Barta bounds for the 2sσ level of PN²¹⁺ at R = 0.6

An electron in ℝ³ has H = −½Δ − 15/r_A − 7/r_B in atomic units, with A and B fixed 0.6 apart. With ξ = (r_A+r_B)/0.6 and η = (r_B−r_A)/0.6, 2sσ is f(ξ)g(η), where f has one node and g has no node. We enclose its energy E without any integral.

Bounds are rounded outwards (lower ones down, upper ones up). Gaps come from the printed bounds.

For E = −(50/9)p², 2r_Ar_B(H−E) acts on fg as the sum of
X = −(ξ²−1)∂² − 2ξ∂ + p²(ξ²−1) − 13.2ξ and Y = −(1−η²)∂² + 2η∂ + p²(1−η²) − 4.8η.
X's second eigenvalue α and Y's lowest β grow with p and cancel at 2sσ, so α + β ≥ 0 at some p proves E ≥ −(50/9)p². Barta's inequality, applied between the nodes, keeps them within the ranges of Xf/f and Yg/g for trial functions with the right numbers of nodes. These ratios have poles unless Xf and Yg vanish at the nodes.

From below, take p = 2.62, t = (ξ−1)/(ξ+1) in [0,1), and f = (ξ+1)^(1.52) e^(−2.62ξ)h(t). Then Xf/f has the term (5.24×2.52 − 13.2)ξ ≥ 0.0048, and the rest is −9.485 − 2.310t − [t(1−t)²h″ + (1 − 9.44t − 2.04t²)h′]/h. Put h = (t−0.104)exp(∫v dt) with v ≈ 0.023, which makes Xf vanish at 0.104. That makes the rest
0.108 + 0.032t + 0.002t² − 0.0005t³,
which runs from 0.108 at t = 0 to 0.141 at 1. Adding the ξ term's 0.0048, α ≥ 0.11.
Put g = exp(∫v dη) with v = 2.4. Then Yg/g = 6.864 − 4.8η − 6.864η² − (1−η²)(5.76) + 2η(2.4)
= 1.104 − 1.104η²,
whose turning and end values are 0.000 at η = −1, 1.104 at 0 and 0.000 at 1. So β ≥ 0.00, α + β ≥ 0.11, and E ≥ −(50/9)(2.62)² ≥ −38.2. Here and below, coefficients are shown rounded, but each step and value uses the exact ones.

From above, take p = 2.572, and f = (ξ+1)^(1.566) e^(−2.572ξ)h(t). Then Xf/f has the term (5.144×2.566 − 13.2)ξ ≤ −0.000496, and the rest is −9.6215 − 2.4524t − [t(1−t)²h″ + (1 − 9.156t − 2.132t²)h′]/h. Put h = (t−0.107)exp(∫v dt) with v ≈ 0.0240, which makes Xf vanish at 0.107. That makes the rest
−0.2997 − 0.0099t + 0.0043t² − 0.0006t³,
which runs from −0.2997 at t = 0 to −0.3059 at 1. Adding the ξ term's −0.000496, α ≤ −0.300.
Put g = exp(∫v dη) with v = 2.539. Then Yg/g = 6.6152 − 4.8η − 6.6152η² − (1−η²)(6.4465) + 2η(2.539)
= 0.1687 + 0.278η − 0.1687η²,
whose turning and end values are −0.2780 at η = −1, 0.2832 at 0.82 and 0.2780 at 1. So β ≤ 0.284, α + β ≤ −0.016, and E ≤ −(50/9)(2.572)² ≤ −36.751.

At p = 2.62, α's floor 0.11 becomes −6.65 with the node 0.104 at 0.094 and −1.29 with the node 0.104 at 0.114. At p = 2.62, β's floor 0.00 becomes −4.80 without the coefficient 2.4. Without (ξ+1)^(1.52), Xf/f would fall like −7.96ξ and give no bound.

Tuning p, the nodes and the polynomials in the two exponents, of the listed degrees in t and η, gives these bounds on E. It starts from a fit to the finite-difference results below. The slack is how far the floors lie under α and β at the true p.
degrees | lower | upper | gap/(−E) | slack under α, β | time
1, 0 | −56.5 | −22.8 | 92% | 8×10⁻⁵, 5 | 0.1 s
1, 1 | −37.74 | −36.80 | 2.6% | 8×10⁻⁵, 0.3 | 0.1 s
2, 2 | −36.93 | −36.81 | 0.33% | 6×10⁻⁶, 0.04 | 0.2 s
2, 3 | −36.837 | −36.819 | 0.049% | 6×10⁻⁶, 0.006 | 0.1 s
3, 4 | −36.8235 | −36.8203 | 0.0087% | <10⁻⁶, 0.001 | 0.1 s
4, 6 | −36.82092 | −36.82071 | 0.00057% | <10⁻⁶, 5×10⁻⁵ | 0.2 s
5, 8 | −36.820783 | −36.820768 | 4.1×10⁻⁵% | <10⁻⁶, 3×10⁻⁶ | 0.4 s

Finite differences, uncertified, give E ≈ −36.8208 and α = −β ≈ −0.2806, with f vanishing at t ≈ 0.107.